Building the Kantorovich potential of four electrons on 11 sites of a square lattice

A finite lattice model has four electrons, at most one per site. The sites are A (1,0), B (3,0), C (4,0), D (0,1), E (1,1), F (2,1), G (3,1), H (4,1), J (0,2), K (2,2), L (3,2):

    A   B C
  D E F G H
  J   K L

The Coulomb pair energy 36/r is rounded to w = 36, 25, 18, 16, 13, 12, 11, 10, 9, 9, 8 at squared distances r² = 1, 2, 4, 5, 8, 9, 10, 13, 16, 17, 20. The mean occupations are ρ = A 0.4, B 0.2, C 0.2, D 0.8, E 0.6, F 0.4, G 0.2, H 0.2, J 0.6, K 0.2, L 0.2. A plan is a mixture of configurations (lists of occupied sites) with these means, and V is the least mean repulsion of any plan. No quantum state with these occupations has less.

The pair energies are
   B  C  D  E  F  G  H  J  K  L
A 18 12 25 36 25 16 11 16 16 13
B    36 11 16 25 36 25 10 16 18
C        9 11 16 25 36  8 13 16
D          36 18 12  9 36 16 11
E             36 18 12 25 25 16
F                36 18 16 36 25
G                   36 11 25 36
H                       9 16 25
J                         18 12
K                            36

Given any potential u on the sites, call a configuration's repulsion minus its sum of u its net energy. If c is the lowest of the 330 net energies, averaging gives V ≥ c + Σ u_i ρ_i. Start from the Hartree potential Σ_{j≠i} w_ij ρ_j, rounded: u = A 78, B 68, C 55, D 74, E 92, F 87, G 79, H 59, J 70, K 81, L 67. The lowest is AGJK, with c = 102 − 78 − 79 − 70 − 81 = −206, so V ≥ −206 + 304.2 = 98.2.

If every lowest configuration has at most k electrons in a set S, but ρ(S) > k, raising u on S by δ gains δ(ρ(S) − k), until a fuller configuration ties. Each step scans many sets for an S with a large gain. It lists the configurations that are lowest, then one that ties with them soonest and its present net energy.
1. S = DJ has ρ = 1.4 but gets 1 from AGJK. BDJK has 2 there, at 107 − 68 − 74 − 70 − 81 = −186, so δ = 20. Now u = (78, 68, 55, 94, 92, 87, 79, 59, 90, 81, 67), c = −226, V ≥ 106.2.
2. S = DE has ρ = 1.4 but gets at most 1 from AGJK, BDJK, DGJK. DEGJ has 2 there, at 138 − 94 − 92 − 79 − 90 = −217, so δ = 9. Now u = (78, 68, 55, 103, 101, 87, 79, 59, 90, 81, 67), c = −235, V ≥ 109.8.
3. S = AEF has ρ = 1.4 but gets at most 1 from BDJK, DEGJ, DGJK. AEGJ has 2 there, at 122 − 78 − 101 − 79 − 90 = −226, so δ = 9. Now u = (87, 68, 55, 103, 110, 96, 79, 59, 90, 81, 67), c = −244, V ≥ 113.4.
4. S = ABCDEFHL has ρ = 3 but gets 2 from AEGJ, DEGJ. BDEK has 3 there, at 120 − 68 − 103 − 110 − 81 = −242, so δ = 2. Now u = (89, 70, 57, 105, 112, 98, 79, 61, 90, 81, 69), c = −248, V ≥ 115.4.
5. S = ACDEHJKL has ρ = 3.2 but gets 3 from AEGJ, BDEK, BDEL, DEGJ, DFHJ. CDEK has 4 there, at 110 − 57 − 105 − 112 − 81 = −245, so δ = 3. Now u = (92, 70, 60, 108, 115, 98, 79, 64, 93, 84, 72), c = −257, V ≥ 116.
6. S = ADEFJKL has ρ = 3.2 but gets 3 from AEGJ, BDEK, BDEL, CDEK, DEGJ, DEHK, DFHJ. ADFJ has 4 there, at 136 − 92 − 108 − 98 − 93 = −255, so δ = 2. Now u = (94, 70, 60, 110, 117, 100, 79, 64, 95, 86, 74), c = −263, V ≥ 116.4.

The lowest configurations can now be mixed into ρ, and such a plan attains the bound:
probability | configuration | repulsion | sum of u
0.2 | ADFJ | 25 + 25 + 16 + 18 + 36 + 16 = 136 | 399
0.2 | AEGJ | 36 + 16 + 16 + 18 + 25 + 11 = 122 | 385
0.2 | BDEL | 11 + 16 + 18 + 36 + 11 + 16 = 108 | 371
0.2 | CDEK | 9 + 11 + 13 + 36 + 16 + 25 = 110 | 373
0.2 | DFHJ | 18 + 9 + 36 + 18 + 16 + 9 = 106 | 369
Hence V = 0.2·136 + 0.2·122 + 0.2·108 + 0.2·110 + 0.2·106 = 116.4, which is 35.84 below the mean field, Σ_{i<j} w_ij ρ_i ρ_j = 152.24. Relative to that 35.84, the gap was 51% initially, 28% after step 1, 8.4% after step 3 and 1.1% after step 5.

An error in the potential leaves the bound valid, at this price:
change | a lowest configuration | change in c | change in Σ u_i ρ_i | loss
u_D + 5 | ADFJ | −5 | 4 | 1
u_D − 5 | AEGJ | 0 | −4 | 4
u_J + 5 | ADFJ | −5 | 3 | 2
u_J − 5 | BDEK | 0 | −3 | 3
u_F + 5 | ADFJ | −5 | 2 | 3
u_F − 5 | AEGJ | 0 | −2 | 2
u_C + 5 | CDEK | −5 | 1 | 4
u_C − 5 | ADFJ | 0 | −1 | 1